Sturmian bounds for HeH₄⁵⁺ as a trigonal bipyramid

Nuclei 1–3 (charge 1) are at height z = 0, 0.48 from the z axis, at azimuths 0°, 120° and 240°; nucleus 4 (charge 1) is at (0,0,0.96); nucleus 5 (charge 2) is at (0,0,−0.96). They are held fixed. An electron in ℝ³, at distances r₁, …, r₅ from them, has H = −½Δ − 1/r₁ − 1/r₂ − 1/r₃ − 1/r₄ − 2/r₅ in atomic units. We enclose its ground energy E.

Bounds are rounded outwards (lower ones down, upper ones up), and the ratios Mv/v up for E's lower bound and down for its upper one. Gaps and percentages of −E come from the printed bounds.

The point group C₃v makes the sites within {1–3} equivalent. The table gives the distances Rᵢⱼ, the potential of the other charges Zⱼ, and ⟨H⟩ (rounded up) in each nucleus's own 1s orbital. Distances, overlaps and matrices are shown rounded, but used unrounded.
site | to 1 | to 2 | to 3 | to 4 | to 5 | Σ Zⱼ/Rᵢⱼ | 1s energy
1 | 0 | 0.831 | 0.831 | 1.07 | 1.07 | 5.20 | −4.18
4 | 1.07 | 1.07 | 1.07 | 0 | 1.92 | 3.84 | −3.59
5 | 1.07 | 1.07 | 1.07 | 1.92 | 0 | 3.32 | −5.19
Site 5 gives E ≤ −5.19, and merging all 6 units of charge gives E ≥ −18.

In the inner product of −½Δ + k²/2, k/rᵢ = Σₙ Pᵢₙ/n, where Pᵢₙ projects on the n² Sturmians of shell n about site i (hydrogen orbitals, all with exponent k). So H ≥ −k²/2 exactly when K = Σ ZᵢPᵢₙ/n is at most k (Birman–Schwinger). Past shell N, replacing 1/n by 1/(N+1) raises K and gives a lower bound on E, while replacing it by 0 gives an upper bound. As Σₙ Pᵢₙ = 1, either leaves a finite matrix.

For N = 1, K ≤ 3 + ½Σ ZᵢPᵢ₁, and that sum's nonzero eigenvalues are those of Mᵢⱼ = S(Rᵢⱼ)Zⱼ, with the overlap S(R) = (1+kR)e^(−kR). For a positive v, the top one lies between the least and greatest (Mv)ᵢ/vᵢ (Collatz–Wielandt). At k = 4.1, S(0.831) = 0.146, S(1.07) = 0.066 and S(1.92) = 0.0034. Here are M, with its columns summed over equivalent sites, and a v:
M | 1–3 | 4 | 5 | v | Mv/v
1 | 1.292 | 0.066 | 0.133 | 1 | 1.624
4 | 0.199 | 1 | 0.007 | 1 | 1.213
5 | 0.199 | 0.003 | 2 | 2 | 2.102
So K ≤ 3 + 2.102/2 ≤ 4.1, and E ≥ −8.405.
For the upper bound, K ≥ Σ ZᵢPᵢ₁. At k = 2.5, S(0.831) = 0.385, S(1.07) = 0.252 and S(1.92) = 0.048. Here are M, with its columns summed over equivalent sites, and a v:
M | 1–3 | 4 | 5 | v | Mv/v
1 | 1.770 | 0.252 | 0.503 | 2 | 2.651
4 | 0.755 | 1 | 0.095 | 1 | 2.796
5 | 0.755 | 0.048 | 2 | 3 | 2.519
So K reaches 2.519 ≥ 2.5, and E ≤ −3.125.

More shells, with k tuned, give these bounds in interval arithmetic. Only functions invariant under C₃v are needed, as the ground state is positive.
N | functions | tail 6/(N+1) | lower | upper | gap/(−E) | time
1 | 3 | 3 | −8.09 | −3.24 | 82% | 20 ms
2 | 10 | 2 | −6.32 | −4.90 | 24% | 20 ms
3 | 22 | 3/2 | −6.06 | −5.67 | 6.6% | 10 ms
4 | 42 | 6/5 | −6.00 | −5.85 | 2.5% | 20 ms
6 | 110 | 6/7 | −5.967 | −5.924 | 0.72% | 20 ms
8 | 228 | 2/3 | −5.959 | −5.937 | 0.37% | 70 ms
12 | 664 | 6/13 | −5.9533 | −5.9459 | 0.12% | 0.4 s
16 | 1458 | 6/17 | −5.9519 | −5.9484 | 0.059% | 1.9 s
17 | 1725 | 1/3 | −5.9517 | −5.9487 | 0.050% | 3.1 s
From N = 8 to 17 the gap falls like N^−2.6. The upper bound passes site 5's −5.19 by N = 3. An uncertified Ritz calculation in 260 Gaussians gives −5.9505.

A cut only misprices the weight beyond it. Here, uncertified, are the N = 17 trial state's weights ⟨Pᵢₙ⟩ in percent, the Gaussians' ⟨1/rᵢ⟩ = −∂E/∂Zᵢ, and the same derivative of the N = 2 lower bound.
site | n=1 | 2 | 3 | 4 | 5 | n>5 | ⟨1/rᵢ⟩ | at N=2
1 | 29.6 | 44.8 | 19.1 | 2.3 | 1.4 | 2.8 | 1.38 | 1.39
4 | 5.0 | 20.1 | 35.0 | 23.5 | 7.7 | 8.7 | 0.814 | 0.999
5 | 41.4 | 31.9 | 20.4 | 4.6 | 0.9 | 0.8 | 1.52 | 2.23
So ⟨−½Δ⟩ ≈ −5.950 + 3×1.38 + 0.814 + 2×1.52 ≈ 2.0. Cutting only some sites from 12 shells to 2 drops the lower bound from −5.954 to −6.087 for {4} (2.2% of −E), −6.067 for {1–3} (1.9%) and −5.991 for {5} (0.62%).

Taking one nucleus away, with the others fixed, releases its repulsion less the rise in E:
removed | N | new E | repulsion lost | net energy released
1 | 11 | [−4.718, −4.705] | [5.2007, 5.2008] | [3.954, 3.971]
4 | 15 | [−5.1979, −5.1946] | [3.8367, 3.8368] | [3.0796, 3.0860]
5 | 15 | [−3.79958, −3.79860] | [6.6318, 6.6319] | [4.4787, 4.4828]
Losing nucleus 5 provably releases most among these.